Envelope bounds from Coulomb and oscillator tangents

A particle in three dimensions has H = −∇² + V with V = 2r^(3/2) (ħ²/2m = 1). E(n, ℓ) is the level with n radial nodes and angular momentum ℓ. Enclose E(0, 0), E(1, 5) and E(2, 1).

Bounds are rounded outwards (lower ones down, upper ones up). Percentage gaps come from the rounded numbers as printed.

Here V′ = 3√r, and
  (r²V′)′ = 15r^(3/2)/2 ≥ 0
  (V′/r)′ = −3/(2r^(3/2)) ≤ 0
So V is convex in −1/r and concave in r². It lies above each tangent A − Z/r, with levels A − Z²/(2n + 2ℓ + 2)², and below each tangent B + ω²r², with levels B + ω(4n + 2ℓ + 3).

E(0, 0). The best Coulomb contact solves r³V′ = 2, near r = 0.891. At r = 121/144, Z = r²V′ = 161051/82944 and A = V + rV′ = 6655/1728, so E ≥ 6655/1728 − (161051/165888)² > 2.90. For the oscillator r³V′ = 9/2 near 1.12. At r = 121/100, ω² = V′/(2r) = 15/11 and B = V − rV′/2 = 1331/2000, so E ≤ 1331/2000 + 3√(15/11) < 4.17.

E(1, 5). The best Coulomb contact solves r³V′ = 98, near r = 2.71. At r = 25/9, Z = r²V′ = 3125/81 and A = V + rV′ = 625/27, so E ≥ 625/27 − (3125/1134)² > 15.55. For the oscillator r³V′ = 289/2 near 3.03. At r = 49/16, ω² = V′/(2r) = 6/7 and B = V − rV′/2 = 343/128, so E ≤ 343/128 + 17√(6/7) < 18.42.

E(2, 1). The best Coulomb contact solves r³V′ = 32, near r = 1.97. At r = 49/25, Z = r²V′ = 50421/3125 and A = V + rV′ = 343/25, so E ≥ 343/25 − (50421/25000)² > 9.65. For the oscillator r³V′ = 169/2 near 2.60. At r = 25/9, ω² = V′/(2r) = 9/10 and B = V − rV′/2 = 125/54, so E ≤ 125/54 + 13√(9/10) < 14.65.

The bounds, and their gap as a share of the state's kinetic energy, are
level | lower | upper | numerical (uncertified) | kinetic energy (uncertified) | gap
E(0, 0) | 2.90 | 4.17 | 4.024 | 1.72 | 74%
E(1, 5) | 15.55 | 18.42 | 18.086 | 7.75 | 37%
E(2, 1) | 9.65 | 14.65 | 14.148 | 6.06 | 83%